Second-order perturbation theory made rigorous: a lower bound on the ⁴P energy of S¹¹⁺

In S¹¹⁺, N = 5 electrons move around a fixed nucleus of charge Z = 16. In atomic units their nonrelativistic Hamiltonian is H = Σ h_i + Σ 1/r_ij, with h = −½∇² − Z/r and the second sum over the 10 pairs. We bound E, the lowest energy with total spin S = 3/2, orbital angular momentum L = 1 and even parity, in the continuum and not just in a basis set. H conserves those and the z components of S and L, so we fix them all. States and levels of H always mean those of this sector. Working is shown rounded, but the final bounds have been verified in interval arithmetic from the exact integrals. Bounds on E are rounded outwards, and the windows between them come from the printed numbers. Some other working uses unrounded values, so its last digits may not match, and a number printed as zero may only be small.

Shells and pairs
The levels of h are −Z²/2n², which is −128 for the K shell (1s) and −32 for the L shell (2s and 2p). Call everything orthogonal to them external, or X. There h ≥ −Z²/18 = −14.22. The lowest occupation of the shells is K²L³, with a one-electron energy of −(11/8)Z² = −352. Its only ⁴P term comes from the configuration 1s² 2s 2p². Call it Φ. Here are the hydrogenic pair states ψ, with the mean number of pairs that Φ has in each. The last column is the squared norm of the part of ψ/r₁₂ in which both electrons are external.
pair | number | ⟨r₁₂⟩ | ⟨1/r₁₂⟩ | both external
1s² ¹S | 1 | 0.1367 | 10.00 | 49.0
1s2s ¹S | 1/2 | 0.3857 | 3.709 | 9.31
1s2s ³S | 3/2 | 0.3913 | 3.007 | 0.253
1s2p ¹P° | 1 | 0.3193 | 4.158 | 4.83
1s2p ³P° | 3 | 0.3363 | 3.612 | 1.12
2s² ¹S | 0 | 0.5291 | 2.406 | –
2s2p ¹P° | 0 | 0.4204 | 3.062 | –
2s2p ³P° | 2 | 0.5566 | 2.125 | 0.408
2p² ¹S | 0 | 0.4270 | 3.469 | –
2p² ³P | 1 | 0.4512 | 2.625 | 0.923
2p² ¹D | 0 | 0.4415 | 2.962 | –
The pairs 2s² ¹S and 2p² ¹S have the same symmetry. The element between them is 0.1180 for r₁₂.

The upper bound
Summed over the pairs, the repulsion is 10.00 + (1/2)·3.709 + (3/2)·3.007 + 4.158 + 3·3.612 + 2·2.125 + 2.625 = 38.23, so the hydrogenic state has the energy −313.77. With Z − q in place of Z in its orbitals, it has −(11/8)(Z² − q²) + 2.390(Z − q). That is least at q = 0.869, and gives E ≤ −314.80. Hydrogenic orbitals with the separate charges 15.7 for 1s, 14.7 for 2s and 13.7 for 2p, made orthogonal in order of n, give E ≤ −315.59.

Floors under the other states
Bazley's inequality says that 1/r₁₂ ≥ Π(Π r₁₂ Π)⁻¹Π for any projector Π on pair states. For each pair we may choose Π according to where the other electrons are, since that commutes with everything that acts on the pair. Take Π to project on the KK, KL or LL pair states, whichever makes the number of K electrons 2. The resulting Hamiltonian conserves the occupation of the shells. With two K electrons, each pair within the K and L shells keeps a repulsion of 1/⟨r₁₂⟩. The exception is 2s² ¹S with 2p² ¹S, whose 2 × 2 matrix has to be inverted. That gives them 2.014 and 2.496, with −0.5565 between them. All other pairs keep nothing.

In K²L²X, the K and L electrons must have spin 1. Of such terms, 1s² 2s 2p ³P° keeps the least repulsion, 7.314 + (1/2)·2.593 + (3/2)·2.555 + (1/2)·3.132 + (3/2)·2.973 + 1.796 = 20.27. In the same way, each other occupation that occurs in the sector has a floor under its energy.
occupation | one-electron energy ≥ | lowest term | repulsion kept | floor
K²L²X | −334.22 | 1s² 2s 2p ³P° | 20.27 | −313.96
K²LX² | −316.44 | 1s² 2s ²S | 12.44 | −304.00
KL⁴ | −256.00 | – | 0 | −256.00
KL³X | −238.22 | – | 0 | −238.22
KL²X² | −220.44 | – | 0 | −220.44
L⁵ | −160.00 | – | 0 | −160.00
L⁴X | −142.22 | – | 0 | −142.22
L³X² | −124.44 | – | 0 | −124.44
Of the remaining occupations that symmetry doesn't rule out, K²X³ has the lowest floor, −291.35.
Φ itself keeps a repulsion of 30.30, for an energy of −321.70. So far, then, E ≥ −321.70.

Treating Φ exactly
We needn't give up any repulsion in Φ. Let μ = ⟨Φ|H|Φ⟩ = −313.77, and let R = (H − μ)Φ be the residual. Divide the states orthogonal to Φ into parts, such that H is at least the operator that equals μ + g_c on part c, and let w_c be the squared norm of R in that part. For a state aΦ + Σ χ_c, completing the square in each χ_c gives
⟨H − μ + x⟩ ≥ x|a|² + Σ [2 Re(a⟨χ_c|R⟩) + (x + g_c)|χ_c|²] ≥ [x − Σ w_c/(x + g_c)]|a|².
So E ≥ μ − x whenever every x + g_c is positive and x ≥ Σ w_c/(x + g_c). This is the Feshbach–Schur, or Löwdin, bound. Each gap g_c is a floor less μ.

Since Φ is an eigenstate of Σ h_i, R is just the part of (Σ 1/r_ij)Φ that is orthogonal to Φ. Its weight in KL²X² is (1/2)·9.31 + (3/2)·0.253 + 4.83 + 3·1.12 = 13.2. Its weight in K²L²X can be estimated from the spherical mean Y(r) of the potential that an outer electron feels from the others. The external part of Y times its orbital has a squared norm of ⟨Y²⟩ less the part within K and L, which is 176.0 − 151.5 = 24.5 for 2s and 198.6 − 176.1 = 22.6 for 2p. That adds up to 69.6 over the outer electrons, and with exchange and the other moves it is 54.8. Its whole squared norm is the variance σ² = 144, and the lowest gap is g = −0.19. Temple's inequality needs a gap g well above zero, and is of no use here. Our inequality with a single part needs x(x − 0.19) = 144, or x = 12.1. But not all of R lies at the lowest floor. With one part for each occupation, x = 7.89:
part | weight w | gap g | w/(x + g)
K²L²X | 54.8 | −0.19 | 7.11
K²LX² | 1.74 | 9.77 | 0.10
KL⁴ | 3.43 | 57.77 | 0.05
KL³X | 20.0 | 75.55 | 0.24
KL²X² | 13.2 | 93.32 | 0.13
L⁵ | 0.0746 | 153.8 | 0.00
L⁴X | 1.93 | 171.5 | 0.01
L³X² | 49.0 | 189.3 | 0.25

Step 1
We can divide a part further by the hydrogenic shell n of its external electrons, counting the continuum as n = ∞. Beyond shell n, each has h ≥ −Z²/2(n + 1)². At each step we try separating the next shell wherever we can, as far as n = 4 for one external electron and n = 3 for two.

Fixing the angular momentum l of a lone external electron fixes the parity of the others and limits their L, which can rule out their lowest term. In each part of K²L²X that isn't yet divided by l, we try separating the l with the most weight among those that would raise the floor.

The Hamiltonian H′ behind the floors discards D = H − H′ ≥ 0, whose mean in Φ is Δ = 38.23 − 30.30 = 7.93. With P = |Φ⟩⟨Φ|, our bound amounts to dropping (1 − P)D(1 − P). If we drop (1 − τP)D(1 − τP) instead, R is multiplied by τ, and Φ loses (1 − τ)²Δ. Writing s = Σ w_c/(x + g_c), the condition becomes x ≥ (1 − τ)²Δ + τ²s, which at the best τ is x ≥ sΔ/(s + Δ).

Of the seven divisions that we try, we list the best two.
try | x falls by
separate n = 3 in K²L²X | 1.43
separate l = 0 in K²L²X | 0.16
use the discarded repulsion | 3.03
So we use the discarded repulsion. Then x = 4.86, with s = 12.55.

Step 2
Of the seven divisions that we try, we list the best three.
try | x falls by
separate n = 3 in K²L²X | 0.71
separate l = 0 in K²L²X | 0.09
separate n = 3 in K²LX² | 0.00
So we separate n = 3 in K²L²X. Then x = 4.15, with:
part | weight w | gap g | w/(x + g)
K²L²X with n = 3 for X | 16.2 | −0.19 | 4.08
K²L²X with n ≥ 4 for X | 38.6 | 6.03 | 3.79

Step 3
The floors don't need any repulsion in Φ. So where Π would put a pair's electron back in the L shell to make K²L³, we can instead project on pairs with that electron in shell n = 3. The largest eigenvalue of r₁₂ is under 13.62/Z with a K partner and 16.81/Z with an L partner, so that shell's floor in K²L²X rises by 16(2/13.62 + 2/16.81) = 4.25. But Φ then keeps only its KK repulsion, so Δ grows to 30.92.

Of the eight divisions that we try, we list the best three.
try | x falls by
separate l = 0 in K²L²X with n = 3 for X | 0.05
separate n = 4 in K²L²X | 0.13
separate l = 0 in K²L²X with n ≥ 4 for X | 0.02
let the n = 3 electron of K²L²X feel the repulsion | −0.92
So we separate n = 4 in K²L²X. Then x = 4.02, with:
part | weight w | gap g | w/(x + g)
K²L²X with n = 4 for X | 4.74 | 6.03 | 0.47
K²L²X with n ≥ 5 for X | 33.9 | 8.91 | 2.62

Step 4
Of the eight divisions that we try, we list the best three.
try | x falls by
separate l = 0 in K²L²X with n = 3 for X | 0.05
separate l = 0 in K²L²X with n ≥ 5 for X | 0.01
separate n = 3 in K²LX² | 0.01
let the n = 3 electron of K²L²X feel the repulsion | −0.71
So we separate l = 0 in K²L²X with n = 3 for X, for which the lowest term is 1s² 2p² ³P. Then x = 3.96, with:
part | weight w | gap g | w/(x + g)
K²L²X with l = 0 and n = 3 for X | 4.25 | 1.13 | 0.83
K²L²X with l ≠ 0 and n = 3 for X | 11.9 | −0.19 | 3.16

Step 5
Of the seven divisions that we try, we list the best three.
try | x falls by
separate l = 0 in K²L²X with n ≥ 5 for X | 0.01
separate n = 3 in K²LX² | 0.01
separate n = 3 in KL³X | 0.00
let the n = 3 electron of K²L²X feel the repulsion | −0.73
We keep a try only if it lowers x by at least 1.2%, before rounding. Here none does, so we stop.

The proof
Take x = 3.97. The lowest gap of any state is −0.19, so every x + g_c is positive, and Σ w_c/(x + g_c) = 4.2508/5.0975 + 11.927/3.7811 + 4.7430/10.003 + 33.861/12.883 + 1.7387/13.737 + 3.4339/61.737 + 19.999/79.515 + 13.234/97.293 + 0.074600/157.74 + 1.9257/175.52 + 49.045/193.29 = 7.926. With Δ = 7.928, that makes sΔ/(s + Δ) = 3.963 ≤ x. So E ≥ μ − 3.97, with μ ≥ −313.77.

Result
−317.74 ≤ E ≤ −315.59. The window of 2.15 is 5.6% of the hydrogenic state's repulsion, where Bazley's inequality alone left 6.11.